Relaxation rate of a facilitated spin chain with additive rates

In equilibrium the sites of an infinite chain independently hold 0 or 1, with probabilities 2/3 and 1/3. Site i is redrawn at a rate equal to the number of the sets {i − 1, i + 1}, {i + 1, i + 2} and {i + 2, i + 3} that hold only 1's. Bound the generator's gap Δ.

All bounds are rounded outwards (lower ones down, upper ones up). The percentage after “at least” comes from the printed bounds, and is rounded down.

Minus the generator is H = Σhᵢ, where hᵢ = g(1 − average over site i), and the rate g depends on the context, which is written with a dot for that site. A site with 111 on its right is always mobile, so that string can spread to free any site, and only constants are invariant.

On 2 free sites (in parentheses) between fixed ones, the slowest blocks of H are
0(00,01)011 (and 4 more with this spectrum): [[1,−1], [−2,2]]/3, eigenvalues 0, 1
0(00,01,10,11)110: [[2,−1,−1,0], [−2,4,0,−2], [−2,0,4,−2], [0,−4,−4,8]]/3, characteristic polynomial x(3x − 4)(3x² − 14x + 12), eigenvalues 0, (7 − √13)/3, 4/3, (7 + √13)/3
0(01,10,11)100 (and 1 more with this spectrum): [[1,0,−1], [0,1,−1], [−2,−2,4]]/3, eigenvalues 0, 1/3, 5/3
1(00,01,10,11)011: [[1,−1,0,0], [−2,3,0,−1], [0,0,1,−1], [0,−2,−2,4]]/3, characteristic polynomial x(x − 1)(3x² − 6x + 1), eigenvalues 0, (3 − √6)/3, 1, (3 + √6)/3
1(00,01,10,11)110: [[2,−1,−1,0], [−2,5,0,−3], [−2,0,4,−2], [0,−6,−4,10]]/3, characteristic polynomial x(9x³ − 63x² + 118x − 66), eigenvalues 0, 1.14, 1.46, 4.40
1(01,10,11)100 (and 1 more with this spectrum): [[2,0,−2], [0,1,−1], [−4,−2,6]]/3, characteristic polynomial x(9x² − 27x + 10), eigenvalues 0, (9 − √41)/6, (9 + √41)/6

On 3 free sites, the slowest blocks of H are
0(000,001,010,011,100,101,110,111)110: [[2,−1,−1,0,0,0,0,0], [−2,5,0,−2,0,−1,0,0], [−2,0,4,−2,0,0,0,0], [0,−4,−4,10,0,0,0,−2], [0,0,0,0,2,−1,−1,0], [0,−2,0,0,−2,7,0,−3], [0,0,0,0,−2,0,4,−2], [0,0,0,−4,0,−6,−4,14]]/3, eigenvalues 0, 0.238, 1.14, 1.35, 1.42, …
0(010,011,100,101,110,111)011: [[1,−1,0,0,0,0], [−2,3,0,0,0,−1], [0,0,1,−1,0,0], [0,0,−2,3,0,−1], [0,0,0,0,1,−1], [0,−2,0,−2,−2,6]]/3, characteristic polynomial x(x − 1)(9x² − 12x + 1)(9x² − 24x + 5), eigenvalues 0, (2 − √3)/3, (4 − √11)/3, 1, (2 + √3)/3, …
1(010,011,100,101,110,111)011: [[2,−1,0,0,−1,0], [−2,4,0,0,0,−2], [0,0,1,−1,0,0], [0,0,−2,3,0,−1], [−2,0,0,0,3,−1], [0,−4,0,−2,−2,8]]/3, characteristic polynomial x(x − 1)(81x⁴ − 486x³ + 873x² − 528x + 50), eigenvalues 0, 0.115, 1, 1.15, 1.39, …

Upper bounds. A test function Σₓe^(ikx)uₓ gives Δ ≤ f/S, its Dirichlet form over its variance, per site. Below, [w] is 1 where the string w occurs and 0 elsewhere. For u = [000000] at k = 0, f sums probability × rate × |change|² over one direction of each move that contributes: 00000(1→0)011 64/19683 × 2/3 × 4; 00000(1→0)110 64/19683 × 2/3 × 1; 00000(1→0)111 32/19683 × 4/3 × 1; 10000(1→0)011 32/19683 × 2/3 × 1. S is the Fourier sum of the covariances at all distances, and both come from unrounded values. The best few distinct bounds from each length of string, with k the best multiple of π/2 or π/3 for each u:
u | mean | covariance at distance 0, 1, … | k | S | f | Δ ≤
[0] | 2/3 | 2/9 | 0 | 2/9 | 2/27 | 1/3
[00] | 4/9 | 20/81, 8/81 | 0 | 4/9 | 52/729 | 13/81
[10] | 2/9 | 14/81, −4/81 | π | 22/81 | 50/729 | 25/99
[000] | 8/27 | 152/729, 80/729, 32/729 | 0 | 376/729 | 104/2187 | 13/141
[100] | 4/27 | 92/729, −16/729, −16/729 | π/2 | 124/729 | 4/243 | 3/31
[0000] | 16/81 | 1040/6561, 608/6561, 320/6561, 128/6561 | 0 | 3152/6561 | 208/6561 | 13/197
[00000] | 32/243 | 0.114, 0.0704, 0.0412, 0.0217, … | 0 | 7840/19683 | 416/19683 | 13/245
[000000] | 64/729 | 0.0801, 0.0508, 0.0313, 0.0183, … | 0 | 0.308 | 832/59049 | 0.0458
Optimizing u on 2, 3, 7, 9 sites (2, 4, 64, 256 parameters, 0.3 s) gives Δ ≤ 0.1603, 0.0764, 0.0197, 0.0138 at k = 0.

Lower bounds. Let εₘ be the least nonzero level of m consecutive terms with the worst fixed boundary. Terms more than 3 apart commute, so their products are ≥ 0, and ‖h‖ ≤ 3. Squaring the block and adding its translates, as Knabe did, then gives Δ ≥ (mεₘ − 3² × 3)/(m − 3), which no length below makes positive. More flexibly, a semidefinite program makes Σᵢⱼhᵢhⱼ/(m − |i − j|) − γΣhᵢ/m + Y⊗1 − 1⊗Y ≥ 0 on the block, where Y acts on the excited states of m − 1 terms, within each class of strings that they connect. Over all translates Y cancels and only distant products are missing, so H² ≥ γH and Δ ≥ γ.
m | largest matrix | εₘ ≥ | that boundary | unknowns in Y | γ | seconds
4 | 16 | 0.0760 | 0…011 | 225 | fails (≈ −0.63) | 0.1
5 | 32 | 0.0697 | 0…011 | 993 | fails (≈ −0.25) | 0.6
6 | 64 | 0.0442 | 0…110 | 4176 | fails (≈ −0.12) | 17
7 | 128 | 0.0316 | 0…110 | – | not run | 0.07
8 | 256 | 0.0239 | 0…110 | – | not run | 0.3

So Δ ≤ 0.0138, and none of these lower bounds is positive. The level ε₈ exceeds Δ by at least 73%.